Squares of spin sums for a Heisenberg magnet on a tetrahedron

Site i has spin sᵢ and spin vector Sᵢ (ħ = 1). Enclose the lowest eigenvalue E₀ of
  (a) H = S₁·S₂ + S₁·S₃ + S₁·S₄ + S₂·S₃ + S₂·S₄ + S₃·S₄, with all spins 7/2
  (b) H = S₁·S₂ + S₁·S₃ + S₁·S₄ + S₂·S₃ + S₂·S₄ + S₃·S₄, with all spins 2
  (c) H = S₁·S₂ + 4S₁·S₃ + 4S₁·S₄ + 2S₂·S₃ + 2S₂·S₄ + 2S₃·S₄, with all spins 7/2

(a) Each Sᵢ² is a number, so any diagonal may be added to the matrix of couplings. The diagonal (1, 1, 1, 1) makes it positive semidefinite:
  2H + S₁² + S₂² + S₃² + S₄² = (S₁ + S₂ + S₃ + S₄)².
So E₀ ≥ −[63/4 + 63/4 + 63/4 + 63/4]/2 = −63/2 = −31.5.

For an upper bound, take coherent spins in a plane, with sites 1 to 4 at 0°, 0°, 180°, 180°. Each bond gives its coupling times sᵢsⱼ times a cosine. Leaving out any zeros, ⟨H⟩ = 49/4 + (49/4)·(−1) + (49/4)·(−1) + (49/4)·(−1) + (49/4)·(−1) + 49/4 = −49/2 = −24.5. For classical vectors of lengths sᵢ the same identity gives H ≥ −49/2, so this is a classical ground state.

To do better, take the state with
  the singlets S₁·S₄ = S₂·S₃ = −63/4
A bond between separate factors of the state gives ⟨Sᵢᶻ⟩⟨Sⱼᶻ⟩. This gives ⟨H⟩ = −63/4 − 63/4 = −63/2 = −31.5. The bounds meet, so E₀ = −63/2 = −31.5.

(b) The diagonal (1, 1, 1, 1) makes the couplings positive semidefinite:
  2H + S₁² + S₂² + S₃² + S₄² = (S₁ + S₂ + S₃ + S₄)².
So E₀ ≥ −[6 + 6 + 6 + 6]/2 = −12.

For an upper bound, take coherent spins in a plane, with sites 1 to 4 at 0°, 0°, 180°, 180°. Then ⟨H⟩ = 4 + 4·(−1) + 4·(−1) + 4·(−1) + 4·(−1) + 4 = −8. For classical vectors the same identity gives H ≥ −8, so this is a classical ground state.

To do better, take the state with
  the singlets S₁·S₂ = S₃·S₄ = −6
This gives ⟨H⟩ = −6 − 6 = −12. The bounds meet, so E₀ = −12.

(c) The diagonal (7, 3, 4, 4) makes the couplings positive semidefinite:
  2H + 7S₁² + 3S₂² + 4S₃² + 4S₄² = (2S₁ + S₂ + 2S₃ + S₄)² + (1/2)(−S₁ + 2S₂ + S₄)² + (5/2)(S₁ + S₄)².
So E₀ ≥ −[7·(63/4) + 3·(63/4) + 4·(63/4) + 4·(63/4)]/2 = −567/4 = −141.75.

For an upper bound, take coherent spins in a plane, with sites 1 to 4 at 0°, 0°, 180°, 180°. Then ⟨H⟩ = 49/4 + 49·(−1) + 49·(−1) + (49/2)·(−1) + (49/2)·(−1) + 49/2 = −441/4 = −110.25. For classical vectors the same identity gives H ≥ −441/4, so this is a classical ground state.

To do better, take the state with
  S₁ + S₂ (spin 7) and S₃ + S₄ (spin 7) coupled to spin 0, with scalar product −56
In a group of sites at its largest spin p, Sᵢ acts as sᵢ/p times the group's spin, and an inner bond gives sᵢsⱼ. This gives ⟨H⟩ = 49/4 + 4·(−14) + 4·(−14) + 2·(−14) + 2·(−14) + 2·(49/4) = −525/4 = −131.25.

Hence −141.75 ≤ E₀ ≤ −131.25, a gap of 8.0% of the trial energy's depth below the spectrum's mean (at 0). Numerically (uncertified) E₀ ≈ −131.2500, so the lower bound has all of the slack.